Ground-state energy in 6 dimensions of matter with the Gaussian core exp(−5r²)

Identical classical particles lie in 6 dimensions at mean density 1, with the pair energy v(r) = exp(−5r²). Bound e₀, the infimum of the energy per particle e over all periodic configurations, with any cell and any number of particles in it.

Bounds are rounded outwards (lower ones down, upper ones up). Gaps come from the printed bounds, and shares of the slack are rounded so that they add up.

Write v = s + w with s ≥ 0 and ŵ ≥ 0. This Gaussian has v̂(0) = (π/5)³ = 0.2481, less than v(0) = 1, so take s = v and w = 0. Poisson summation gives
e = b + ½ Σ n s(r) + ½ Σ m ŵ(k),
where n is the mean number of partners at distance r, m ≥ 0 is the Bragg intensity at |k| > 0 (1 for each reciprocal vector of a lattice), and transforms use exp(−2πik·x). Both sums are nonnegative, as in Onsager's argument, so e₀ ≥ b = [ŵ(0) − w(0)]/2 = 0.

The lowest six of 8 crystals, with the nonzero sum taken over all shells and its tail bounded:
crystal | first two r (n) | ½ Σ n s | first two k (m) | e, at most
E₆ | 1.29 (72), 1.825 (270) | 0.00872 | 1.265 (54), 1.55 (72) | 0.00872
E₆* | 1.265 (54), 1.55 (72) | 0.009221 | 1.29 (72), 1.825 (270) | 0.00923
D₆⁺ | 1.225 (32), 1.414 (60) | 0.010214 | 1.225 (32), 1.414 (60) | 0.01022
D₆ | 1.26 (60), 1.782 (252) | 0.010734 | 1.122 (12), 1.375 (64) | 0.01074
D₆* | 1.122 (12), 1.375 (64) | 0.013644 | 1.26 (60), 1.782 (252) | 0.01365
A₆ | 1.203 (42), 1.701 (210) | 0.01527 | 1.089 (14), 1.406 (42) | 0.01527

The sums can't both be small. For any radial Schwartz function g, Σ n g(r) − Σ m ĝ(k) = ĝ(0) − g(0), so g ≤ s and ĝ ≥ −ŵ give Cohn and Kumar's bound e₀ ≥ b + [ĝ(0) − g(0)]/2. One shell, the same in r and k, satisfies this identity for every cubic in x = πr² times e⁻ˣ if 2x² − 15x + 20 = 0 and n = m = eˣ/((2/3)x − 1). The larger root is x = 5.766, so r = 1.3547 and n = 112.2. A cubic can thus gain at most (112.2/2)(0.0001035 + 0), which rounds up to 0.00581. With x = πr² and y = πk², the transform takes x, x², x³ times e⁻ˣ to 3 − y, 12 − 8y + y², 60 − 60y + 15y² − y³ times e⁻ʸ. So
g = (0.0247 + 0.00283x + 0.00344x² − 0.000641x³) e⁻ˣ has
ĝ = (0.03601 + 0.00811y − 0.006175y² + 0.000641y³) e⁻ʸ.
Interval arithmetic proves both inequalities for this pair, which gains 0.005655: e₀ ≥ 0.0056.

Optimized polynomials, verified in the same way. Gaps are relative to the upper bound. The shells (uncertified) are the first with a weight over 0.001 in the relaxed optimum, the cheapest n, m ≥ 0 that obey Poisson's formula to that degree. No configuration need have them.
degree | r (n) | k (m) | lower bound | gap | seconds
3 | 1.355 (112) | 1.355 (112) | 0.00580 | 33% | 0.05
7 | 1.321 (89), 2 (670) | 1.321 (89), 2 (670) | 0.00722 | 17% | 0.07
11 | 1.316 (86.1), 1.957 (518) | 1.316 (86.1), 1.957 (518) | 0.00742 | 15% | 0.09
19 | 1.315 (85.3), 1.943 (470) | 1.315 (85.3), 1.943 (470) | 0.00748 | 14% | 0.1
31 | 1.315 (85.3), 1.942 (467) | 1.315 (85.3), 1.942 (467) | 0.00748 | 14% | 0.2
So 0.00748 ≤ e₀ ≤ 0.00872.

On the E₆ crystal, the slack n (s − g)/2 or m (ŵ + ĝ)/2 of the last g is shared as 10.1% at r = 1.29, 15.8% at r = 1.825, 3.2% at r = 2.235, 16.1% at k = 1.265, 50.2% at k = 1.55, 1.6% at k = 2.001 and 3.0% farther out.

With the g of degree 31, Σ n (s − g) is at most twice the gap of 0.00124 in any configuration at least as good as the best crystal here. For r ≤ 1.05, s − g ≥ 0.0021, so a particle averages at most 1.2 partners there, where an ideal gas has 6.9.